Free energy of a spin-1/2 Heisenberg cluster of seven sites

Quantum spins a, b, c, d, e, f, g of size 1/2 have H = ΣJ S·S′ = a·b + a·d + a·e + a·f + a·g + 3 (b·c + b·f + c·d + c·f + d·e). With ħ and Boltzmann's constant 1, bound F = −T ln Z at T = 2.

Bounds are rounded outwards (lower ones down, upper ones up), and the gaps between them come from the printed numbers.

There are 2⁷ = 128 states. With X = S(S + 1) = 3/4, the means mₙ of Hⁿ over them are m₁ = 0, m₂ = ΣJ²XX′/3 = (5×(3/4)² + 5×9×(3/4)²)/3 = 75/8 and, with three triangles, abf, ade and bcf, m₃ = (2/3)ΣΠ(JX) − ΣJ³XX′/6 = (2/3)(2×81/64 + 729/64) − (315/4)/6 = −123/32. Exact integer traces give the next ones as 5877/32, −3255/16, 1144695/256, −8430597/1024.

Adding angular momenta, a·(b + d + e + f + g) ≥ −7/4, 3 (b·c + b·f + c·f) ≥ −9/4 and 3 d·(c + e) ≥ −3, so H ≥ −7. Parallel spins give the ceiling 5.

Z/128 is the mean over the spectrum of φ(x) = exp(−(1/2)x), whose derivatives alternate in sign. A Gauss, Radau or Lobatto rule replaces the spectrum by a few weighted nodes with the same first K moments. It fixes none, one or both of those two ends as nodes, and the others are the roots of an orthogonal polynomial. By Hermite's remainder it overestimates Z if it has a node at −7, and otherwise underestimates it.
K = 2: Radau gives (75/467) φ(−7) + (392/467) φ(75/56) ≈ 5.318 + 0.430, so F ≥ −13.202.
   Radau gives (8/11) φ(−15/8) + (3/11) φ(5) ≈ 1.8572 + 0.0224, so F ≤ −10.966.
K = 3: Lobatto gives 0.083959 φ(−7) + 0.71528 φ(−477/820) + 0.20076 φ(5) ≈ 2.780 + 0.957 + 0.016, so F ≥ −12.350.
   Gauss, from the roots of 200x² + 82x − 1875, gives 0.46660 φ(−3.2737) + 0.53340 φ(2.8637) ≈ 2.398 + 0.127, so F ≤ −11.556.
K = 4: Radau, from the roots of 117616x² − 176828x − 801243, gives 0.04862 φ(−7) + 0.54470 φ(−1.9644) + 0.4067 φ(3.468) ≈ 1.610 + 1.455 + 0.072, so F ≥ −11.991.
   Radau, from the roots of 56560x² + 183940x − 228843, gives 0.2975 φ(−4.213) + 0.5593 φ(0.9605) + 0.1432 φ(5) ≈ 2.445 + 0.346 + 0.012, so F ≤ −11.765.
K = 5: Lobatto, from the roots of 418339x² + 611963x − 2128032, gives 0.0286338 φ(−7) + 0.380102 φ(−3.1025) + 0.469183 φ(1.6396) + 0.122081 φ(5) ≈ 0.948 + 1.793 + 0.207 + 0.010, so F ≥ −11.874.
   Gauss, from the roots of x³ + 0.97785x² − 19.189x − 5.3236, gives 0.20807 φ(−4.7681) + 0.5132 φ(−0.2747) + 0.2787 φ(4.065) ≈ 2.257 + 0.589 + 0.037, so F ≤ −11.821.
K = 6: Radau, from the roots of x³ − 0.828475x² − 16.4734x + 6.98176, gives 0.017715 φ(−7) + 0.27585 φ(−3.8804) + 0.47437 φ(0.41945) + 0.23206 φ(4.2895) ≈ 0.587 + 1.920 + 0.385 + 0.027, so F ≥ −11.847.
   Radau, from the roots of x³ + 3.9724x² − 9.4505x − 17.440, gives 0.15125 φ(−5.1499) + 0.4163 φ(−1.343) + 0.3325 φ(2.521) + 0.09998 φ(5) ≈ 1.986 + 0.815 + 0.094 + 0.008, so F ≤ −11.835.

Twenty traces took <0.01 s. Gaps are relative to −T ln 128 − F, which is 2.13 at the last row's midpoint.
K | F ≥ | F ≤ | gap
6 | −11.847 | −11.835 | 0.56%
7 | −11.8397 | −11.8380 | 0.080%
8 | −11.83888 | −11.83860 | 0.013%
9 | −11.838733 | −11.838694 | 0.0018%
10 | −11.8387121 | −11.8387070 | 0.00024%
11 | −11.83870885 | −11.83870831 | 2.5×10⁻⁵%
For the lower bound at K = 6, the bond-by-bond floor −15 gives −11.898, and the floor −6.06 from a certified diagonalization gives −11.843.

The susceptibility has χT = tr M²e^(−H/T)/Z, with M = ΣSᶻ. The same rules bound that trace, on the spectrum weighted by M², and it is divided by the opposite bound on Z. The mean of M² over all states is ΣX/3 = 7/4, that of M²H is (2/9)ΣJXX′ = 5/2, and higher powers of H give 595/32, 6461/128, 47167/128, 281995/256. With K = 12:
T | F ≥ | F ≤ | χT ≥ | χT ≤
8 | −39.406 | −39.405 | 1.458 | 1.459
4 | −20.568 | −20.567 | 1.218 | 1.219
2 | −11.839 | −11.838 | 0.895 | 0.896
1 | −8.220 | −8.219 | 0.603 | 0.604
1/2 | −6.869 | −6.860 | 0.37 | 0.40